Two bosons in a one-dimensional trap with a point barrier

Two identical bosons A of mass 1 move on a continuous line, each in a harmonic trap with ħ = ω = 1, at whose centre sits a fixed point barrier B. Pairs repel by gδ(x − x′), with g(AA) = 0.5 and g(AB) = 0.5. E is the lowest level of odd parity.

Bounds are rounded outwards (lower ones down, upper ones up). Gaps come from the printed numbers.

In mass-scaled coordinates this is a plane oscillator, where a pair of reduced mass μ makes a δ line of strength γ = g√μ: 0.5√(1/2) = 0.35355 for AA and 0.5√1 = 0.50000 for AB. Each ordering fills a wedge of angle φ, with cos²φ = (1/2) × 1/1² = 1/2 (45.00°) for AAB and φ = 90° for ABA. Free levels are 2, 4, 4, 6, 6, 6, 8, 8, …, and hard cores on all three pairs give 1 + 180°/45.00° in AAB, so 2 ≤ E ≤ 5.

In the free state with (1, 0) quanta along and across AA, √π V = 0.35355 + 2 × 0.50000 × 1/2 ≈ 0.854, so first order estimates 2 + 0.854/√π = 2.482.

Weinstein weakens each line by letting it act on only n Hermite modes. With G their free resolvent, each negative eigenvalue of 1/γ + G(ε) is a level lifted above ε. Take ε = 2.42 and the mode x exp(−x²/2), which leaves 0.92 for the motion across. On one line G = Γ(−0.21)/2Γ(0.29) = −0.9029. Between lines whose directions differ by θ, √π G = Σⱼ C(2j, j) 4⁻ʲ cos²ʲ⁻¹θ (cos²θ − 2j sin²θ)/(2j + 2 − ε):
AA and AB, θ = 45.00°: √(1/2) × [−1/0.42 − (1/4)/1.58 − (9/32)/3.58 − (25/128)/5.58 − (245/2048)/7.58 + …], so the whole series gives G = −1.0700
AB and the other AB, θ = 180° − 90.00°: G = 0 at a right angle.
On AA and the normalized sum of the AB modes (whose coupling to AA gains √2), 1/γ + G = [[2.8284 − 0.9029, −1.5132], [−1.5132, 2.0000 − 0.9029 + 0]], with eigenvalues −0.058 and 3.08. Of one free level under 2.42, none can stay, so E ≥ 2.42. At 2.47, [[2.076, −1.374], [−1.374, 1.247]] lifts zero of one, too few.

Rayleigh–Ritz with polynomials in each wedge's polar coordinates gives upper bounds. Gaps are relative to the shift from 2, about 0.432.
n | trial functions | lower | upper | gap | time
1 | 4 | 2.429 | 2.457 | 6.5% | 80 ms
2 | 12 | 2.43125 | 2.43174 | 0.11% | 90 ms
4 | 40 | 2.431483 | 2.431520 | 0.0086% | 0.10 s
8 | 84 | 2.4315138 | 2.4315192 | 0.0013% | 0.14 s
16 | 180 | 2.43151832 | 2.43151920 | 0.00020% | 0.29 s
So 2.43151832 ≤ E ≤ 2.43151920. Eight modes give 2.233 without AA (whose trial ⟨V⟩ is 0.173) and 2.174 without AB (whose trial ⟨V⟩ is 0.212).

The same methods enclose the other low levels of this symmetry.
level | free | bounds (lower at n = 8) | all cores hard
second | 4 | [4.249131, 4.249132] | 1 + 360°/90.00° ≈ 5.000 in ABA
third | 4 | [4.381582, 4.381598] | 3 + 180°/45.00° ≈ 7.000 in AAB
fourth | 6 | [6.191057, 6.191058] | 3 + 360°/90.00° ≈ 7.000 in ABA
fifth | 6 | [6.286947, 6.286949] | 5 + 180°/45.00° ≈ 9.000 in AAB
sixth | 6 | [6.349242, 6.349272] | 1 + 360°/45.00° ≈ 9.000 in AAB

Scaling all couplings:
g(AA), g(AB) | lower at n = 16 | upper
0.05, 0.05 | 2.0476211 | 2.0476212
0.25, 0.25 | 2.2277932 | 2.2277934
1, 1 | 2.7772900 | 2.7772939
5, 5 | 4.0310761 | 4.0310861